A moment bootstrap for the Hubbard model with exchange on the hyperhoneycomb lattice at n = 1

Spin-½ electrons move on an infinite three-dimensional lattice with sites A, B, C and D in each cell. Each cell's bonds, with the far end's cell offset in brackets, are of two types:
  α (zigzag chains): A–B, C–D, B–A(1,0,0), D–C(0,1,0)
  β (between chains): B–C, D–A(0,0,1)
Each site has three bonds.

  H = Σ_bonds [−t T_ij + J S_i·S_j] + Σ_sites (U/2) q_i²,

with T_ij = Σ_σ (c†_iσ c_jσ + h.c.), q_i = n_i − 1 and S_i the spin at i. Here t = 1, J = −1 and U = 2. There is n = 1 electron per site, and e is the ground-state energy per site. Which families of operators raise the lower bound on e most?

Bounds on e are rounded outwards (lower ones down, upper ones up). Gaps and percentages come from the rounded bounds.

For any operators O_a, the matrix ⟨O_a† O_b⟩ is positive semidefinite. The expectation values (moments) of a ground state averaged over the symmetries of H, particle–hole included, obey this. So the least energy of all symmetric moments that do, and that have the given density, is a lower bound, which a sum of squares certifies. Sites are named by position, so B100 is site B of cell (1,0,0). The equation of motion
  [c↑(A101), H] = −[c↑(B001) + c↑(D100) + c↑(B101)] + 2(n↓(A101) − ½) c↑(A101) − 0.5([S(B001) + S(D100) + S(B101)]·σ c(A101))↑
suggests which O to try, with σ the Pauli matrices.

Positive density matrices on single bonds, kept throughout, give e ≥ −1.9382. At that optimum the amplitudes g = ⟨c†_i↑ c_j↑⟩ around a site have Σg² = 3 × 0.500² ≈ 0.750, above Pauli's limit ⟨n↑⟩(1 − ⟨n↑⟩) = 0.500 × 0.500 ≈ 0.250. Operators are taken from windows: those of radius 0 to 3, counted in bonds, around the sites B000 C000 hold 2, 6, 14 and 30 sites. Taking as O every c_i and c†_i in the largest window gives −1.1986. That optimum has Σg² = 3 × 0.263² ≈ 0.208. The site is empty, spin up, spin down or doubly occupied with probabilities 0.1375, 0.3625, 0.3625 and 0.1375, for which Cauchy–Schwarz allows 0.3625(√0.1375 + √0.1375)² ≈ 0.199, so no state has these moments. Adding b_iσ = (2n_i,−σ − 1)c_iσ gives −1.1382. With windows of radius 0, 1, 2 and 3 this bound is −1.9382, −1.2240, −1.1708 and −1.1382.

Upper bounds come from trial states. Uncorrelated sites, filled at random so as to minimize just the on-site terms, have energy 0. A Hartree–Fock state with no appreciable local spins and about equal densities on all sites gives e ≤ −0.8904. Separate rods holding 5/6 of the bonds, in matrix-product states of bond dimension 50, give e ≤ −0.6459. A gap is the distance from a lower bound to −0.8904, relative to the energy 0.8904 gained over the uncorrelated sites.

Each round now tries every remaining family and keeps the best. One-site operators fill the window of radius 3, and the others that of radius 2, which has 13 bonds. Here a pair i, j is a bond; a triple i, j, k is any three connected sites; l is two bonds from i. Adjoints and all spin components are included. The 4-site ρ is the density matrix of the sites A000 B000 C000 A100. A ground state also has ⟨[H, O]⟩ = 0, which is tried for number-conserving O of low degree whose equation needs no new moments. Trials above a size limit were skipped. Each entry is the rise of the rounded lower bound, in percent of the distance 0.2478 from −1.1382 to the upper bound, and 0 stands for anything under 0.05.
family | new moments at first | round 1 | round 2 | round 3 | round 4 | round 5
{n_i, n_i², S_i, c†_i c_j} | 201 | 27.0 | 0.2 | 1.0 | 0 | not tried
{c_i c_i, c_i c_j} | 65 | 28.7 | 0.2 | 0.9 | 0.2 | not tried
q_i c_j | 98 | 18.7 | 4.0 | 3.9 | kept | kept
S_i c_j | 120 | 55.0 | kept | kept | kept | kept
c†_i c_j c_j | 97 | 19.0 | 3.7 | 1.9 | not tried | not tried
{c†_i b_j, b†_i b_j} | 227 | 1.0 | 0 | 0 | 0 | not tried
S_i b_j | 120 | 12.9 | 3.0 | 2.0 | not tried | not tried
c†_i c_j c_k | 702 | 4.6 | 5.2 | kept | kept | kept
c_i c_j c_k | 83 | 0 | 0 | 1.5 | 0 | 0
c†_i c_l | 105 | 0 | 0 | 0 | 0 | not tried
4-site ρ | 256 | 40.0 | 4.6 | 3.0 | 0.9 | kept
⟨[H, O]⟩ = 0 | 0 | no equations | 0 | 0.1 | 0 | 0.3
Once c†_i c_j c_k is in, the gain from c_i c_j c_k grows from 0% to 1.5%. Once c†_i c_j c_k is in, the gain from {n_i, n_i², S_i, c†_i c_j} grows from 0.2% to 1.0%. Most of what 4-site ρ offered in round 1 is also supplied by S_i c_j. Most of what {c_i c_i, c_i c_j} offered in round 1 is also supplied by S_i c_j.

In the ladder each row adds to those above it. The last columns are some uncertified means at one optimum. Sums and limits use their unrounded values.
added | moments | largest matrix | seconds for this solve alone | lower bound | gap | q_i² | T_ij on α | S_i·S_j on α | T_ij on β | S_i·S_j on β | Σg² | its Cauchy–Schwarz limit
bonds only | 13 | 4 | <0.1 | −1.9382 | 118% | 0.510 | 2.000 | −0.367 | 2.000 | −0.367 | 0.750 | 0.250
c_i | 33 | 30 | <0.1 | −1.1986 | 35% | 0.275 | 1.053 | −0.071 | 1.053 | −0.071 | 0.208 | 0.199
b_i | 81 | 60 | <0.1 | −1.1382 | 28% | 0.342 | 1.008 | −0.021 | 1.008 | −0.021 | 0.191 | 0.225
S_i c_j | 201 | 86 | 0.1 | −1.0019 | 13% | 0.404 | 0.986 | −0.048 | 0.981 | −0.046 | 0.182 | 0.241
c†_i c_j c_k | 1103 | 194 | 3 | −0.9890 | 11% | 0.414 | 1.004 | −0.069 | 1.004 | −0.069 | 0.189 | 0.243
q_i c_j | 1357 | 220 | 5 | −0.9794 | 10% | 0.419 | 1.010 | −0.077 | 1.006 | −0.076 | 0.191 | 0.244
4-site ρ | 1565 | 220 | 6 | −0.9771 | 9.7% | 0.421 | 1.013 | −0.080 | 1.009 | −0.079 | 0.192 | 0.244
⟨[H, O]⟩ = 0 | 1565 | 220 | 7 | −0.9763 | 9.6% | 0.426 | 1.019 | −0.081 | 1.008 | −0.078 | 0.193 | 0.245
A spin with three neighbours has Σ_j S_i·S_j ≥ −1.25. In the row 'bonds only', a site holds a spin with probability 0.490, which allows −0.613, yet the sum is −1.101. The later rows respect this to 0.01.

From the bound −0.9763 after round 5, leaving out c_i costs 0.0533; S_i c_j costs 0.0328; b_i costs 0.0175; c†_i c_j c_k costs 0.0072; q_i c_j costs 0.0045; 4-site ρ costs 0.0030; ⟨[H, O]⟩ = 0 costs 0.0008.

The gap 0.0859 of the best bound splits among the terms of H by the difference of their uncertified means:
term | coefficient per site | mean in the bound | in the best trial state | part of the gap
q_i² | 1 | 0.426 | 0.500 | 0.074
T_ij on α bonds | −1 | 1.019 | 1.014 | 0.005
S_i·S_j on α bonds | −1 | −0.081 | −0.096 | 0.015
T_ij on β bonds | −0.5 | 1.008 | 1.049 | −0.021
S_i·S_j on β bonds | −0.5 | −0.078 | −0.103 | 0.013

Result: −0.9763 ≤ e ≤ −0.8904, a gap of 9.6%.